Temple's inequality by Wick ordering in two dimensions

(a) A particle in two dimensions has H = −∇² + V with V = x⁴/10 + x²y²/10 + y⁴/2 − xy² + x² + 4y² (ħ²/2m = 1). E₀ is its lowest energy. Enclose E₀ from the mean and variance of H in a Gaussian.
(b) As in (a), with V = x⁴/4 + x²y²/10 + y⁴/2 − xy² + x² + 4y².
(c) As in (a), with V = x⁴ + x²y²/10 + y⁴/2 − xy² + x² + 4y².

Bounds are rounded outwards (lower ones down, upper ones up), and energy variances are rounded up. Gaps and percentages come from the rounded numbers as printed.

(a) The ground state is unchanged by every reversal of coordinates that keeps V; let E₁ be the next such level. With V₀ = x² + 49y²/16,
  V − V₀ = (1/10)(x² − 2y²)² + (1/10)(y² − 5/16)² + (1/2)(xy − y)² + y²/2 − 5/512
V₀'s first such excited state is the one that grows as x times its Gaussian, at 1 + 7/4 + 2 = 19/4, so E₁ ≥ 19/4 − 5/512 > 47/10 = ρ. If E₁ ≥ ρ, then (H − E₀)(H − ρ) ≥ 0, so a state of mean energy η < ρ and variance σ² gives Temple's bounds η − σ²/(ρ − η) ≤ E₀ ≤ η.

If a Gaussian φ² gives x the variance α, the Wick powers :x²: = x² − α, :x³: = x³ − 3αx and :x⁴: = x⁴ − 6αx² + 3α² are orthogonal, with ⟨(:xⁿ:)²⟩ = n!αⁿ. Mixed powers are their products. In them, the constant term of Hφ/φ is η and the rest gives σ².

Take φ = e^(−x²/2 − y²), with variances (1/2, 1/4). Then
  Hφ/φ = x⁴/10 + x²y²/10 + y⁴/2 − xy² + 3
    = (1/10):x⁴: + (1/10):x²y²: + (1/2):y⁴: − :xy²: + (13/40):x²: + (4/5):y²: − (1/4):x: + 509/160
  σ² = (1/10)²(3/2) + (1/10)²(1/16) + (1/2)²(3/32) + (1/16) + (13/40)²(1/2) + (4/5)²(1/8) + (1/4)²(1/2) ≤ 0.266
with 30% of that from :y²:. So η = 509/160 and E₀ ≥ 509/160 − 0.266/(47/10 − 509/160) > 3.006.

Take φ = e^(−9x²/16 − 9y²/8), with variances (4/9, 2/9). Then
  Hφ/φ = x⁴/10 + x²y²/10 + y⁴/2 − xy² − 17x²/64 − 17y²/16 + 27/8
    = (1/10):x⁴: + (1/10):x²y²: + (1/2):y⁴: − :xy²: + (67/2880):x²: − (253/720):y²: − (2/9):x: + 20503/6480
  σ² = (1/10)²(2048/2187) + (1/10)²(256/6561) + (1/2)²(128/2187) + (32/729) + (67/2880)²(32/81) + (253/720)²(8/81) + (2/9)²(4/9) ≤ 0.103
with 43% of that from :xy²:. So η = 20503/6480 and E₀ ≥ 20503/6480 − 0.103/(47/10 − 20503/6480) > 3.096.

So 3.096 ≤ E₀ ≤ 3.165, a gap of 2.2% of the zero-point energy. Numerically (uncertified) E₀ ≈ 3.1465. On the same scale the lower bounds 3.006 and 3.096 miss it by 4.5% and 1.6%, and the upper bounds 3.182 and 3.165 by 1.1% and 0.59%.

(b) With V₀ = 16x²/9 + 25y²/9,
  V − V₀ = (1/4)(x² − 4y²/5 − 14/9)² + (17/50)(y² − 10/17)² + (1/2)(xy − y)² + y²/2 − 995/1377
V₀'s first such excited state is the one that grows as x times its Gaussian, at 4/3 + 5/3 + 8/3 = 17/3, so E₁ ≥ 17/3 − 995/1377 > 49/10 = ρ.

Take φ = e^(−x²/2 − y²), with variances (1/2, 1/4). Then
  Hφ/φ = x⁴/4 + x²y²/10 + y⁴/2 − xy² + 3
    = (1/4):x⁴: + (1/10):x²y²: + (1/2):y⁴: − :xy²: + (31/40):x²: + (4/5):y²: − (1/4):x: + 527/160
  σ² = (1/4)²(3/2) + (1/10)²(1/16) + (1/2)²(3/32) + (1/16) + (31/40)²(1/2) + (4/5)²(1/8) + (1/4)²(1/2) ≤ 0.592
with 51% of that from :x²:. So η = 527/160 and E₀ ≥ 527/160 − 0.592/(49/10 − 527/160) > 2.925.

Take φ = e^(−5x²/8 − 9y²/8), with variances (2/5, 2/9). Then
  Hφ/φ = x⁴/4 + x²y²/10 + y⁴/2 − xy² − 9x²/16 − 17y²/16 + 7/2
    = (1/4):x⁴: + (1/10):x²y²: + (1/2):y⁴: − :xy²: + (43/720):x²: − (427/1200):y²: − (2/9):x: + 8753/2700
  σ² = (1/4)²(384/625) + (1/10)²(64/2025) + (1/2)²(128/2187) + (16/405) + (43/720)²(8/25) + (427/1200)²(8/81) + (2/9)²(2/5) ≤ 0.127
with 31% of that from :xy²:. So η = 8753/2700 and E₀ ≥ 8753/2700 − 0.127/(49/10 − 8753/2700) > 3.165.

So 3.165 ≤ E₀ ≤ 3.242, a gap of 2.4% of the zero-point energy. Numerically (uncertified) E₀ ≈ 3.2245. On the same scale the lower bounds 2.925 and 3.165 miss it by 9.3% and 1.8%, and the upper bounds 3.294 and 3.242 by 2.2% and 0.54%.

(c) With V₀ = 9x²/4 + 4y²,
  V − V₀ = (x² − 3y²/20 − 29/40)² + (191/400)(y² − 40x/191 − 247/382)² + (2/5)(xy − y)² + (171/955)(x − 13/36)² − 539/720
V₀'s first such excited state is the one that grows as x times its Gaussian, at 3/2 + 2 + 3 = 13/2, so E₁ ≥ 13/2 − 539/720 > 57/10 = ρ.

Take φ = e^(−x² − y²), with variances (1/4, 1/4). Then
  Hφ/φ = x⁴ + x²y²/10 + y⁴/2 − xy² − 3x² + 4
    = :x⁴: + (1/10):x²y²: + (1/2):y⁴: − :xy²: − (59/40):x²: + (31/40):y²: − (1/4):x: + 283/80
  σ² = (3/32) + (1/10)²(1/64) + (1/2)²(3/32) + (1/32) + (59/40)²(1/8) + (31/40)²(1/8) + (1/4)²(1/4) ≤ 0.512
with 53% of that from :x²:. So η = 283/80 and E₀ ≥ 283/80 − 0.512/(57/10 − 283/80) > 3.300.

Take φ = e^(−5x²/6 − 13y²/12), with variances (3/10, 3/13). Then
  Hφ/φ = x⁴ + x²y²/10 + y⁴/2 − xy² − 16x²/9 − 25y²/36 + 23/6
    = :x⁴: + (1/10):x²y²: + (1/2):y⁴: − :xy²: + (53/1170):x²: + (163/5850):y²: − (3/13):x: + 7091/2028
  σ² = (243/1250) + (1/10)²(81/4225) + (1/2)²(1944/28561) + (27/845) + (53/1170)²(9/50) + (163/5850)²(18/169) + (3/13)²(3/10) ≤ 0.26
with 75% of that from :x⁴:. So η = 7091/2028 and E₀ ≥ 7091/2028 − 0.26/(57/10 − 7091/2028) > 3.378.

So 3.378 ≤ E₀ ≤ 3.497, a gap of 3.4% of the zero-point energy. Numerically (uncertified) E₀ ≈ 3.4773. On the same scale the lower bounds 3.300 and 3.378 miss it by 5.1% and 2.9%, and the upper bounds 3.538 and 3.497 by 1.7% and 0.57%.